Hydrogen in a spherical cavity with a harmonic potential: hypervirial bounds

In atomic units, H = −½∇² − 1/r + ½r² acts in the 3D continuum region r < 1, with ψ = 0 at r = 1. Use moments of the density to locate E, the second level with ℓ = 0, and its force on the wall at r = R = 1, meaning −∂E/∂R at fixed potential. Levels are counted within that sector.

Bounds, including intermediate ones, are rounded outwards (lower ones down, upper ones up). Gaps come from the printed numbers.

With r = x and e = 2E, u = r × (radial function) obeys −u″ + Qu = eu, where Q = −2/x + x². Let ∫u² dx = 1 and w = u′(1)². For g(0) = 0, the commutator with g∂ + ∂g gives ⟨Dg⟩ = g(1)w, where Dg = ½g‴ + 2(e − Q)g′ − Q′g. So
  g = x: w = 2e + 2⟨1/x⟩ − 4⟨x²⟩
  g = x²: w = 4e⟨x⟩ + 6 − 6⟨x³⟩
  g = x³: w = 6e⟨x²⟩ + 3 + 10⟨x⟩ − 8⟨x⁴⟩
  g = x⁴: w = 8e⟨x³⟩ + 12⟨x⟩ + 14⟨x²⟩ − 10⟨x⁵⟩
  g = x⁵: w = 10e⟨x⁴⟩ + 30⟨x²⟩ + 18⟨x³⟩ − 12⟨x⁶⟩
  g = x⁶: w = 12e⟨x⁵⟩ + 60⟨x³⟩ + 22⟨x⁴⟩ − 14⟨x⁷⟩
  g = x⁷: w = 14e⟨x⁶⟩ + 105⟨x⁴⟩ + 26⟨x⁵⟩ − 16⟨x⁸⟩
If Dg > 0 inside and g(1) ≤ 0, the two sides have opposite signs, so no level has that e. Dg is linear in e, so checking two energies excludes all between. The windows below are placed knowing the levels, from local-energy bounds.

g = −25x² + 132x³ − 241x⁴ + 185x⁵ − 51x⁶ has g(1) = 0 and
  x·Dg = e(−100x² + 792x³ − 1928x⁴ + 1850x⁵ − 612x⁶) + 246x − 1572x² + 2176x³ + 420x⁴ − 2178x⁵ + 2410x⁶ − 2220x⁷ + 714x⁸.
At e = 12 that is 246x − 2772x² + 11680x³ − 22716x⁴ + 20022x⁵ − 4934x⁶ − 2220x⁷ + 714x⁸, which stays above 0.44x on 0 < x < 1, coming closest near x = 0.27.
At e = 18 that is 246x − 3372x² + 16432x³ − 34284x⁴ + 31122x⁵ − 8606x⁶ − 2220x⁷ + 714x⁸, which stays above 0.88x on 0 < x < 1, coming closest near x = 0.72.
This excludes 12 ≤ e ≤ 18.

g = 2x − 11x² − 54x³ + 353x⁴ − 647x⁵ + 493x⁶ − 136x⁷ has g(1) = 0 and
  x·Dg = e(4x − 44x² − 324x³ + 2824x⁴ − 6470x⁵ + 5916x⁶ − 1904x⁷) + 4 − 228x + 3696x² − 14476x³ + 18000x⁴ − 3002x⁵ − 7066x⁶ + 7764x⁷ − 6902x⁸ + 2176x⁹.
At e = 21 that is 4 − 144x + 2772x² − 21280x³ + 77304x⁴ − 138872x⁵ + 117170x⁶ − 32220x⁷ − 6902x⁸ + 2176x⁹, which stays above 1.4 on 0 < x < 1, coming closest near x = 0.04.
At e = 23 that is 4 − 136x + 2684x² − 21928x³ + 82952x⁴ − 151812x⁵ + 129002x⁶ − 36028x⁷ − 6902x⁸ + 2176x⁹, which stays above 0.083 on 0 < x < 1, coming closest near x = 0.24.
This excludes 21 ≤ e ≤ 23.

Local-energy bounds show that the second level is the only one between e = 23 and 58, with the next Δ ≈ 48.6 higher. For each degree of g, linear programs extend chains of excluded windows inwards from those two values until the steps become small, each aimed part of the way to the known level and checked exactly. On what is left, any g with g(1) = 1 puts w between the extremes of Dg.
degree | new windows | e ≥ | e ≤ | gap/Δ | w ≥ | w ≤ | seconds
4 | 0 | 23 | 58 | 0.72 | – | – | 0.06
6 | 0 | 23 | 58 | 0.72 | – | – | 0.08
8 | 4 | 28 | 58 | 0.62 | – | – | 0.2
10 | 6 | 32 | 58 | 0.53 | – | – | 0.3
12 | 16 | 33.3 | 35.5 | 0.045 | 71.8 | 77.1 | 0.7
14 | 17 | 33.39 | 34.20 | 0.017 | 71.8 | 74.0 | 0.9
16 | 10 | 33.41 | 33.97 | 0.012 | 71.9 | 73.4 | 0.8
The best of these give 16.70 ≤ E ≤ 16.99, and the force w/(2R³) = w/2 lies between 35.95 and 36.70.

The eigenfunction has e ≈ 33.47, ⟨1/x⟩ ≈ 3.217, ⟨x⟩ ≈ 0.5040 and ⟨x²⟩ ≈ 0.3259 (uncertified), so the first relation reads w ≈ 66.94 + 6.43 − 1.30 ≈ 72.1.